From DQG towards DQG+T1+T2, one inequality at a time: cyclic N₃H₃, (4e, 4o)

The model geometry is Cs, with these bond lengths in Å: N1–N2, N2–N3 1.43; N1–N3 1.43; N1–H1, N3–H3 1.02; N2–H2 1.02. Angles: H2–N2–N1 106°, H1–N1–N2 105°. Dihedrals: N3–N2–N1–H1 −105°, H2–N2–N1–N3 about −100°. H is the Coulomb Hamiltonian of 4 electrons in the 4 natural orbitals of a ¹A′ CASSCF/cc-pVDZ solution, with 10 inner orbitals (7 a′, 3 a″) kept full. This finite model is defined by its integrals in double precision, and its lower bounds say nothing about the continuum.

Orbitals (Cs labels; main atomic weights):
1 (a′): σ(N1–N2, N2–N3); N1/N3 2p 54%, N2 2p 42%
2 (a″): σ(N1–N2, N2–N3); N2 2p 52%, N1/N3 2p 46%
3 (a″): σ*(N1–N2, N2–N3); N1/N3 2p 49%, N2 2p 44%
4 (a′): σ*(N1–N2, N2–N3); N2 2p 38%, N1/N3 2p 37%

The determinant Φ with occupations |2200⟩ lies at −164.9612 hartree. E is H's lowest singlet eigenvalue, in millihartree (mEh) from there, and −E will be called the correlation energy. Starting from the DQG lower bound, how much does each short violated inequality of type T1 or T2 buy?

Energy bounds are rounded outwards (lower ones down, upper ones up). The gaps and percentages that follow come from the printed numbers.

⟨H⟩ is linear in the one- and two-electron density matrices (the moments), so its minimum under conditions that every state obeys is a lower bound, here certified in interval arithmetic. The minimizing moments are called the optimum. With annihilators a, occupations n = a†a and their total N, ⟨B†B⟩ ≥ 0 for any linear combination B of monomials aa (D), a†a† (Q) or a†a (G). For aaa (T1) or a†aa (T2), the three-electron terms cancel in ⟨B†B + BB†⟩ ≥ 0. The moments are spin-invariant, and obey the sum rules ⟨X(N − 4)⟩ = ⟨XS_z⟩ = 0 for X = 1 or a†a.

Full CI (12 ¹A′ functions) gives a state Ψ with the leading weights |2200⟩ 0.963, |1111⟩ 0.015, |2020⟩ 0.012, |0202⟩ 0.0056, |0220⟩ 0.0016, |2002⟩ 0.0015 and occupations 1.969, 1.956, 0.044, 0.030. Ψ proves E ≤ −60.5711 and is numerically exact, so a lower bound's gap to that is its own slack. DQG gives E ≥ −62.368, a gap of 3.0% of the correlation energy, and DQG+T1+T2 gives E ≥ −60.6418 (0.12%, in 0.09 s). Each step below finds a few monomials that expose a violation in the last optimum, imposes the condition on all their combinations (a small block of its matrix), and minimizes again. Progress is given as a share of the way from DQG to DQG+T1+T2. Moments are uncertified, and those of the DQG optimum include the occupations 1.968, 1.954, 0.046, 0.032.

Step 1. The optimum violates T1 on orbitals 1 [σ(N1–N2, N2–N3)] and 3, 4 [σ*(N1–N2, N2–N3)]. Take B₁ = a₃↓a₃↑a₁↑ and B₂ = a₄↓a₄↑a₁↑ (braces are anticommutators).
rounded mean of | Ψ | DQG
{B₁†, B₁} = n₁↑n₃↑n₃↓ + (1−n₁↑)(1−n₃↑)(1−n₃↓) = 1 − n₁↑ − n₃↑ − n₃↓ + n₁↑n₃↑ + n₁↑n₃↓ + n₃↑n₃↓ | 0.0177 | 0.0201
{B₂†, B₂} = n₁↑n₄↑n₄↓ + (1−n₁↑)(1−n₄↑)(1−n₄↓) | 0.0030 | 0.0011
{B₁†, B₂} = [n₁↑ + (1−n₁↑)]a†₃↑a†₃↓a₄↓a₄↑ = a†₃↑a†₃↓a₄↓a₄↑ | 0.0072 | 0.0079
In the last column the cross term's size exceeds the Cauchy–Schwarz limit √(0.0201×0.0011) = 0.0047. For B = B₁ − 2B₂, ⟨B†B + BB†⟩ = 0.0201 + 4×0.0011 − 4×0.0079 = −0.0071, against 0.0009 in Ψ. Then E ≥ −62.285, up by 0.083, and 4.8% of the way.

Step 2. The optimum violates T1 on orbitals 1, 2 [σ(N1–N2, N2–N3)] and 3, 4 [σ*(N1–N2, N2–N3)]. Take B₁ = a₃↓a₃↑a₁↑ and B₂ = a₄↑a₃↑a₂↓.
rounded mean of | Ψ | after step 1
{B₁†, B₁} = n₁↑n₃↑n₃↓ + (1−n₁↑)(1−n₃↑)(1−n₃↓) = 1 − n₁↑ − n₃↑ − n₃↓ + n₁↑n₃↑ + n₁↑n₃↓ + n₃↑n₃↓ | 0.0177 | 0.0203
{B₂†, B₂} = n₂↓n₃↑n₄↑ + (1−n₂↓)(1−n₃↑)(1−n₄↑) | 0.0013 | 0.0000
{B₁†, B₂} = [n₃↑ + (1−n₃↑)]a†₁↑a†₃↓a₄↑a₂↓ = a†₁↑a†₃↓a₄↑a₂↓ | 0.0047 | 0.0057
In the last column B₂ has a mean square of about zero, which by Cauchy–Schwarz leaves no room for such a cross term. For B = B₁ − 3B₂, ⟨B†B + BB†⟩ = 0.0203 + 9×0.0000 − 6×0.0057 = −0.0139, against 0.0012 in Ψ. Then E ≥ −61.938, up by 0.347, and 25% of the way.

Step 3. The optimum violates T1 on orbitals 1, 2 [σ(N1–N2, N2–N3)] and 3, 4 [σ*(N1–N2, N2–N3)]. Take B₁ = a₄↓a₄↑a₂↑ and B₂ = a₄↑a₃↓a₁↑.
rounded mean of | Ψ | after step 2
{B₁†, B₁} = n₂↑n₄↑n₄↓ + (1−n₂↑)(1−n₄↑)(1−n₄↓) = 1 − n₂↑ − n₄↑ − n₄↓ + n₂↑n₄↑ + n₂↑n₄↓ + n₄↑n₄↓ | 0.0178 | 0.0191
{B₂†, B₂} = n₁↑n₃↓n₄↑ + (1−n₁↑)(1−n₃↓)(1−n₄↑) | 0.0042 | 0.0029
{B₁†, B₂} = −[n₄↑ + (1−n₄↑)]a†₂↑a†₄↓a₃↓a₁↑ = −a†₂↑a†₄↓a₃↓a₁↑ | −0.0084 | −0.0088
In the last column the cross term's size exceeds the Cauchy–Schwarz limit √(0.0191×0.0029) = 0.0074. For B = B₁ + 2B₂, ⟨B†B + BB†⟩ = 0.0191 + 4×0.0029 − 4×0.0088 = −0.0045, against 0.0010 in Ψ. Then E ≥ −61.574, up by 0.364, and 46% of the way.

Step 4. The optimum violates T1 on orbitals 1, 2 [σ(N1–N2, N2–N3)] and 3 [σ*(N1–N2, N2–N3)]. Take B₁ = a₃↑a₁↓a₁↑ and B₂ = a₃↑a₂↓a₂↑.
rounded mean of | Ψ | after step 3
{B₁†, B₁} = n₁↑n₁↓n₃↑ + (1−n₁↑)(1−n₁↓)(1−n₃↑) = 1 − n₁↑ − n₁↓ − n₃↑ + n₁↑n₁↓ + n₁↑n₃↑ + n₁↓n₃↑ | 0.0178 | 0.0191
{B₂†, B₂} = n₂↑n₂↓n₃↑ + (1−n₂↑)(1−n₂↓)(1−n₃↑) | 0.0030 | 0.0032
{B₁†, B₂} = [n₃↑ + (1−n₃↑)]a†₁↑a†₁↓a₂↓a₂↑ = a†₁↑a†₁↓a₂↓a₂↑ | 0.0072 | 0.0084
In the last column the cross term's size exceeds the Cauchy–Schwarz limit √(0.0191×0.0032) = 0.0078. For B = B₁ − 2B₂, ⟨B†B + BB†⟩ = 0.0191 + 4×0.0032 − 4×0.0084 = −0.0017, against 0.0010 in Ψ. Then E ≥ −61.491, up by 0.083, and 51% of the way.

Step 5. The optimum violates T1 on orbitals 1, 2 [σ(N1–N2, N2–N3)] and 4 [σ*(N1–N2, N2–N3)]. Take B₁ = a₄↑a₂↓a₂↑ and B₂ = a₄↑a₁↓a₁↑.
rounded mean of | Ψ | after step 4
{B₁†, B₁} = n₂↑n₂↓n₄↑ + (1−n₂↑)(1−n₂↓)(1−n₄↑) = 1 − n₂↑ − n₂↓ − n₄↑ + n₂↑n₂↓ + n₂↑n₄↑ + n₂↓n₄↑ | 0.01774 | 0.01890
{B₂†, B₂} = n₁↑n₁↓n₄↑ + (1−n₁↑)(1−n₁↓)(1−n₄↑) | 0.00303 | 0.00295
{B₁†, B₂} = [n₄↑ + (1−n₄↑)]a†₂↑a†₂↓a₁↓a₁↑ = a†₂↑a†₂↓a₁↓a₁↑ | 0.00722 | 0.00797
In the last column the cross term's size exceeds the Cauchy–Schwarz limit √(0.01890×0.00295) = 0.00747. For B = B₁ − 2B₂, ⟨B†B + BB†⟩ = 0.01890 + 4×0.00295 − 4×0.00797 = −0.00118, against 0.00098 in Ψ. Then E ≥ −61.458, up by 0.033, and 53% of the way.

Step 6. The optimum violates T1 on orbitals 1, 2 [σ(N1–N2, N2–N3)] and 3, 4 [σ*(N1–N2, N2–N3)]. Take B₁ = a₄↑a₃↓a₃↑, B₂ = a₄↑a₂↓a₂↑ and B₃ = a₃↑a₂↓a₁↑.
rounded mean of | Ψ | after step 5
{B₁†, B₁} = n₃↑n₃↓n₄↑ + (1−n₃↑)(1−n₃↓)(1−n₄↑) = 1 − n₃↑ − n₃↓ − n₄↑ + n₃↑n₃↓ + n₃↑n₄↑ + n₃↓n₄↑ | 0.96372 | 0.96295
{B₂†, B₂} = n₂↑n₂↓n₄↑ + (1−n₂↑)(1−n₂↓)(1−n₄↑) | 0.01774 | 0.01901
{B₃†, B₃} = n₁↑n₂↓n₃↑ + (1−n₁↑)(1−n₂↓)(1−n₃↑) | 0.01005 | 0.00958
{B₁†, B₂} = [n₄↑ + (1−n₄↑)]a†₃↑a†₃↓a₂↓a₂↑ = a†₃↑a†₃↓a₂↓a₂↑ | −0.10975 | −0.11731
{B₁†, B₃} = [n₃↑ + (1−n₃↑)]a†₃↓a†₄↑a₂↓a₁↑ = a†₃↓a†₄↑a₂↓a₁↑ | −0.07089 | −0.07008
{B₂†, B₃} = [n₂↓ + (1−n₂↓)]a†₂↑a†₄↑a₃↑a₁↑ = a†₂↑a†₄↑a₃↑a₁↑ | 0.01311 | 0.01358
For B = B₁ + 15B₂ − 15B₃, the last column gives ⟨B†B + BB†⟩ = 0.96295 + 225×0.01901 + 225×0.00958 − 30×0.11731 + 30×0.07008 − 450×0.01358 = −0.13220, against 0.15117 in Ψ. Then E ≥ −61.311, up by 0.147, and 61% of the way.

Step 7. The optimum violates T1 on orbitals 1 [σ(N1–N2, N2–N3)] and 3, 4 [σ*(N1–N2, N2–N3)]. Take B₁ = a₄↑a₃↓a₁↑ and B₂ = a₄↑a₃↑a₁↓.
rounded mean of | Ψ | after step 6
{B₁†, B₁} = n₁↑n₃↓n₄↑ + (1−n₁↑)(1−n₃↓)(1−n₄↑) = 1 − n₁↑ − n₃↓ − n₄↑ + n₁↑n₃↓ + n₁↑n₄↑ + n₃↓n₄↑ | 0.00417 | 0.00421
{B₂†, B₂} = n₁↓n₃↑n₄↑ + (1−n₁↓)(1−n₃↑)(1−n₄↑) | 0.00127 | 0.00122
{B₁†, B₂} = [n₄↑ + (1−n₄↑)]a†₁↑a†₃↓a₃↑a₁↓ = a†₁↑a†₃↓a₃↑a₁↓ | 0.00230 | 0.00251
In the last column the cross term's size exceeds the Cauchy–Schwarz limit √(0.00421×0.00122) = 0.00227. For B = B₁ − 2B₂, ⟨B†B + BB†⟩ = 0.00421 + 4×0.00122 − 4×0.00251 = −0.00095, against 0.00005 in Ψ. Then E ≥ −61.270, up by 0.041, and 64% of the way.

Step 8. The optimum violates T1 on orbitals 2 [σ(N1–N2, N2–N3)] and 3, 4 [σ*(N1–N2, N2–N3)]. Take B₁ = a₄↓a₃↑a₂↑ and B₂ = a₄↑a₃↑a₂↓.
rounded mean of | Ψ | after step 7
{B₁†, B₁} = n₂↑n₃↑n₄↓ + (1−n₂↑)(1−n₃↑)(1−n₄↓) = 1 − n₂↑ − n₃↑ − n₄↓ + n₂↑n₃↑ + n₂↑n₄↓ + n₃↑n₄↓ | 0.00417 | 0.00406
{B₂†, B₂} = n₂↓n₃↑n₄↑ + (1−n₂↓)(1−n₃↑)(1−n₄↑) | 0.00128 | 0.00128
{B₁†, B₂} = [n₃↑ + (1−n₃↑)]a†₂↑a†₄↓a₄↑a₂↓ = a†₂↑a†₄↓a₄↑a₂↓ | 0.00230 | 0.00251
In the last column the cross term's size exceeds the Cauchy–Schwarz limit √(0.00406×0.00128) = 0.00228. For B = B₁ − 2B₂, ⟨B†B + BB†⟩ = 0.00406 + 4×0.00128 − 4×0.00251 = −0.00086, against 0.00009 in Ψ. Then E ≥ −61.232, up by 0.038, and 66% of the way.

Some later steps, taken in the same way:
step | type | the block's lowest eigenvalue | E ≥ | of the way | gap over −E
10 | T1 | −0.00045 | −61.165 | 70% | 0.98%
15 | T1 | −0.000062 | −60.986 | 80% | 0.68%
20 | T1 | −0.000074 | −60.943 | 83% | 0.61%
30 | T1 | −0.000003 | −60.916 | 84% | 0.57%

At step 10, withdrawing the block of step 1, 2, 3, 4, 5, 6, 7 or 8 would cost 0.002, under 0.001, 0.001, under 0.001, under 0.001, 0.253, 0.035 or 0.047 mEh. After step 30 the search finds nothing more to add. After step 30, the whole matrices still have an eigenvalue of −0.00018 in T1 and −0.00047 in T2.